Cutting a C₁₄H₈ hydrocarbon with three pentagons and one hexagon into fragments: lower bounds in the Hubbard model

The molecule is C₁₄H₈, with the SMILES C1=CC2=C3C1=CC=C3c1ccccc12. Its 14 carbons, numbered in that order, have one π orbital each, and the 17 bonds are 1–2–…–14, 1–5, 3–14, 4–8 and 9–14. The Hamiltonian is H = −t Σ hᵢⱼ + U Σ nᵢ↑nᵢ↓, where hᵢⱼ = Σσ (c†ᵢσ cⱼσ + h.c.) hops along a bond. Here t = 1 and U = 6, so energies are in units of t.

We bound E₀, the lowest energy of this finite lattice model with 14 π electrons, using interacting pieces of at most six atoms.

Bounds are rounded outwards (lower ones down, upper ones up, after a tiny safety margin that can shift even round values). Gaps and percentages come from the printed numbers.

From above, the best determinant found, which breaks spin symmetry with |n↑ − n↓| up to 0.89, gives −4.907 and a matrix-product state of bond dimension 200 gives E₀ ≤ −6.567, with a hopping energy of −12.1. For a lower bound, put xᵢ = nᵢ − 1 and qᵢ = xᵢ²/2. Since Σxᵢ = 0, the on-site terms equal 6Σqᵢ, and any multiple μΣxᵢ can be subtracted. If H is cut into pieces, E₀ is at least the sum of their lowest eigenvalues, each taken over all electron numbers N and spins S (Anderson's bound).

Start with the pentagons and hexagons. Each term is shared equally among those of the four pieces that contain it. Here μ = 0. Like pieces share a row.

piece | how many | N, S | energy ≥
−(h₁₂ + h₁₅ + h₂₃) − (1/2)(h₃₄ + h₄₅) + 6(q₁ + q₂) + 3(q₃ + q₅) + 2q₄ | 2 | 5, 1/2 | −1.955
−(1/2)(h₃₄ + h₄₈ + h₉,₁₄) − (h₃,₁₄ + h₈₉) + 3(q₃ + q₈ + q₉ + q₁₄) + 2q₄ | 1 | 5, 1/2 | −2.299
−(h₉,₁₀ + h₁₀,₁₁ + h₁₁,₁₂ + h₁₂,₁₃ + h₁₃,₁₄) − (1/2)h₉,₁₄ + 3(q₉ + q₁₄) + 6(q₁₀ + q₁₁ + q₁₂ + q₁₃) | 1 | 6, 0 | −2.727

So E₀ ≥ −2×1.955 − 2.299 − 2.727 = −8.936. The pieces' ground states disagree: ⟨h₉,₁₄⟩ is 0.32 in {3, 4, 8, 9, 14} but 0.57 in {9, 10, 11, 12, 13, 14} (the symmetry-averaged trial state has 0.76), and ⟨q₃⟩ is 0.081 in {1, 2, 3, 4, 5} but 0.113 in {3, 4, 8, 9, 14} (the trial state has 0.072). Moving a little of a term to the piece where it contributes the higher energy raises the sum.

The next table tunes the shares, then adds a free-electron piece that spans the whole graph (its minimum is −Σ|one-electron levels|), and then lets overlapping pieces trade terms Sᵢ·Sⱼ, xᵢxⱼ and longer hops that cancel in the sum. Each entry has its own tuned μ.

pieces | how many | atoms in each | equal | tuned | free piece | trades | gap/hopping energy | seconds
bonds | 17 | 2 | −19.07 | −18.97 | −14.92 | −14.92 | 69% | 1.8
stars (an atom and its neighbours) | 14 | 3–4 | −10.77 | −8.85 | −8.85 | −8.80 | 18% | 3.3
connected triples | 26 | 3 | −12.15 | −10.64 | −10.61 | −10.49 | 32% | 4.3
pentagons and hexagons | 4 | 5–6 | −8.94 | −8.86 | −8.86 | −8.85 | 19% | 4.0
connected sets of four | 47 | 4 | −11.89 | −8.58 | −8.58 | −8.02 | 12% | 25
bonds with all their neighbours | 17 | 4–6 | −10.36 | −8.19 | −8.19 | −7.50 | 7.7% | 39

For the bonds with all their neighbours, the three steps remove 57%, 0% and 18% of the equal shares' gap. The stars end above the pentagons and hexagons, although the latter have up to six atoms.

Here is a whole certificate on the bonds with all their neighbours, with the shares from the column “tuned” rounded. Here μ = 0. Copies are images under the symmetry (1↔6, 2↔7, 3↔8, 9↔14, 10↔13, 11↔12). A piece's slack is its mean in the symmetry-averaged trial state less its bound.

piece | copies | N, S | energy ≥ | slack
−0.45h₁₂ − 0.75h₂₃ − 0.3(h₃₄ + h₃,₁₄) + 0.65q₁ + 4.6q₂ + 3.5q₃ + 0.15(q₄ + q₁₄) | 2 | 5, 1/2 | −0.859 | 0.184
−0.1h₁₂ − 0.05(h₁₅ + h₂₃) + 0.5q₁ + 0.55q₂ + 0.05q₃ | 2 | 4, 0 | −0.107 | 0.021
−0.45h₁₂ − 0.65h₁₅ − 0.25(h₄₅ + h₅₆) + 4.4q₁ + 0.6q₂ − 0.05q₄ + 2.7q₅ + 0.4q₆ | 2 | 5, 1/2 | −0.784 | 0.166
−0.05(h₁₅ + h₃₄ + h₄₈ + h₅₆) − 0.1h₄₅ + 0.05(q₁ + q₆) + 0.6q₄ + 0.4q₅ | 1 | tie, 5 to 7 electrons | −0.157 | 0.048
−0.2(h₂₃ + h₃,₁₄ + h₄₅ + h₄₈) − 0.45h₃₄ + 0.25q₂ + 2.15q₃ + 2.6q₄ + 0.1q₅ + 0.05(q₈ + q₁₄) | 2 | 6, 0 | −0.587 | 0.158
0.05q₃ + 0.1q₁₄ | 2 | 2, 0 or 2, 1 | −0.001 | 0.012
−0.25(h₃,₁₄ + h₈₉ + h₉,₁₀ + h₁₃,₁₄) − 0.5h₉,₁₄ + 0.05(q₃ + q₈) + 2.8(q₉ + q₁₄) + 0.3(q₁₀ + q₁₃) | 1 | 6, 0 | −0.700 | 0.157
−0.25(h₃,₁₄ + h₉,₁₄ + h₁₂,₁₃) − 0.55h₁₃,₁₄ + 0.15q₃ + 0.1q₉ + 0.3q₁₂ + 2.85q₁₃ + 2.9q₁₄ | 2 | 5, 1/2 | −0.619 | 0.104
−0.2h₉,₁₀ − 0.55h₁₀,₁₁ − 0.35h₁₁,₁₂ − 0.1q₉ + 2.7q₁₀ + 3.35q₁₁ + 0.5q₁₂ | 2 | 4, 0 | −0.553 | 0.065
−0.2(h₁₀,₁₁ + h₁₂,₁₃) − 0.3h₁₁,₁₂ + 0.15(q₁₀ + q₁₃) + 1.85(q₁₁ + q₁₂) | 1 | 4, 0 | −0.372 | 0.056

So E₀ ≥ −2×0.859 − 2×0.107 − 2×0.784 − 0.157 − 2×0.587 − 2×0.001 − 0.700 − 2×0.619 − 2×0.553 − 0.372 = −8.249. The slacks of all copies add up to 1.681, which is this certificate's gap up to rounding, and 22% of that lies in the piece on {1, 2, 3, 4, 14} and its image. The best entry in the table of all the cuts gives −7.50 ≤ E₀ ≤ −6.567.